13 repelling beads joined by 15 springs

Classical beads a to m move in a plane. Each of the springs ab, ai, bc, cd, de, dm, ef, em, fg, gh, hi, ij, jk, kl, lm has the energy r²/2, and each of the 78 pairs of beads adds −ln r, r being their distance. Springs can cross. Enclose the lowest energy E₀.

Bounds are rounded outwards (lower ones down, upper ones up), the best c down, and energies in other dimensions up. Unless stated otherwise, gaps come from the printed bounds.

For any w > 0, −ln r ≥ m(w) − wr²/2 with m = (1 + ln w)/2, and equality at w = 1/r². Giving each pair a weight w leaves Σ m(w) plus a quadratic form in the positions, with the matrix Ω = L − L(w), where L is the springs' graph Laplacian and L(w) that of the weights. So Ω ⪰ 0 proves E₀ ≥ Σ m(w).

Equal weights. The degrees are 2, 2, 2, 3, 3, 2, 2, 2, 3, 2, 2, 2, 3, and det(λ − L) = λ(λ⁴ − 10λ³ + 33λ² − 40λ + 13)³. Its lowest nonzero root, 0.5045, must cover the eigenvalue 13w of L(w), so w = 0.0388 (rounded down) and E₀ ≥ −87.73.

Paths. There are 15, 18, 21, 24 pairs at graph distances D = 1, 2, 3, 4. Try w = c/D². By Cauchy–Schwarz a pair's r² is at most D times the sum of r² along a shortest path, so it loads each spring there by c/D, shared equally among such paths. The loads, divided by c, are
ai cd ef hi ij lm: 1 + 3/2 + 5/3 + 7/4 = 5.9167
ab bc fg gh jk kl: 1 + 2/2 + 4/3 + 7/4 = 5.0833
de dm em: 1 + 2/2 + 3/3 + 4/4 = 4
Loads up to 1 keep Ω ⪰ 0, so c ≈ 0.1690. The unrounded c gives m ≈ −0.3889, −1.0820, −1.4875, −1.7752 and E₀ ≥ −99.16. Testing Ω directly allows c = 0.2633, for −81.87.

Free weights. E is convex in the Gram matrix of the beads, so its minimum in 12 dimensions is easy to find, and its unrounded distances give the best w, here rounded down.
pairs | D | r | w | m | r in 2D
ab gh jk | 1 | 2.216 | 0.203 | −0.2973 | 1.86–2.48
ai hi ij | 1 | 2.496 | 0.16 | −0.4163 | 1.11–2.79
bc fg kl | 1 | 2.221 | 0.202 | −0.2997 | 2.06–2.50
cd ef lm | 1 | 2.550 | 0.153 | −0.4387 | 1.88–2.81
de dm em | 1 | 1.852 | 0.291 | −0.1172 | 1.25–2.50
ac fh jl | 2 | 4.040 | 0.0612 | −0.8968 | 3.92–4.61
ah aj hj | 2 | 4.229 | 0.0559 | −0.9421 | 2.73–5.39
bd eg km | 2 | 4.443 | 0.0506 | −0.9919 | 3.94–4.97
bi gi ik | 2 | 4.387 | 0.0519 | −0.9792 | 2.97–4.91
ce cm df dl el fm | 2 | 4.093 | 0.0597 | −0.9092 | 2.29–5.04
ad eh jm | 3 | 5.549 | 0.0324 | −1.2148 | 5.79–6.40
ag ak bh bj gj hk | 3 | 5.670 | 0.0311 | −1.2353 | 3.51–7.04
be bm dg dk ek gm | 3 | 5.627 | 0.0315 | −1.2289 | 4.17–6.70
cf cl fl | 3 | 5.534 | 0.0326 | −1.2117 | 3.50–6.99
ci fi il | 3 | 5.506 | 0.0329 | −1.2071 | 5.03–6.32
ae am dh dj ej hm | 4 | 6.215 | 0.0258 | −1.3287 | 5.97–7.38
af al ch cj fj hl | 4 | 6.303 | 0.0251 | −1.3424 | 5.08–7.68
bf bl cg ck fk gl | 4 | 6.370 | 0.0246 | −1.3525 | 4.18–7.90
bg bk gk | 4 | 6.441 | 0.0241 | −1.3628 | 4.02–8.04
di ei im | 4 | 5.989 | 0.0278 | −1.2914 | 6.90–7.06
Ω has the diagonal 1.268, 1.27, 1.267, 1.92, 1.92, 1.267, 1.27, 1.268, 2.182, 1.268, 1.27, 1.267, 1.92, and exact elimination finds only the positive pivots 1.27, 0.769, 0.514, 0.733, 1.48, 0.846, 0.518, 0.009, 0.329, 0.180, 0.03, 0.007. So E₀ ≥ −79.39. Weights of 14 digits (<0.01 s) give −79.31, and with the best of 150 descents in 2D,
−79.31 ≤ E₀ ≤ −74.35.

Relative to the spring energy, which the virial theorem fixes at 39, the gap is 34% with equal weights, 64% with paths, 19% with the best c and 13% with free weights. The relaxed optimum spans 3 dimensions (numerically), with Σx² = 60.6, 46.7, 46.7 along its principal axes. The trial has Σx² = 78.2, 74.4. Of the gap, from unrounded values, 4.4% is the quadratic form Ω, and the tangents lose 95.6%, led by the rows of ce (11.7%), ag (11.4%) and bf (11.3%). The best energies found in 1D (−54.71) and in 3D (−79.30) obey the same bound.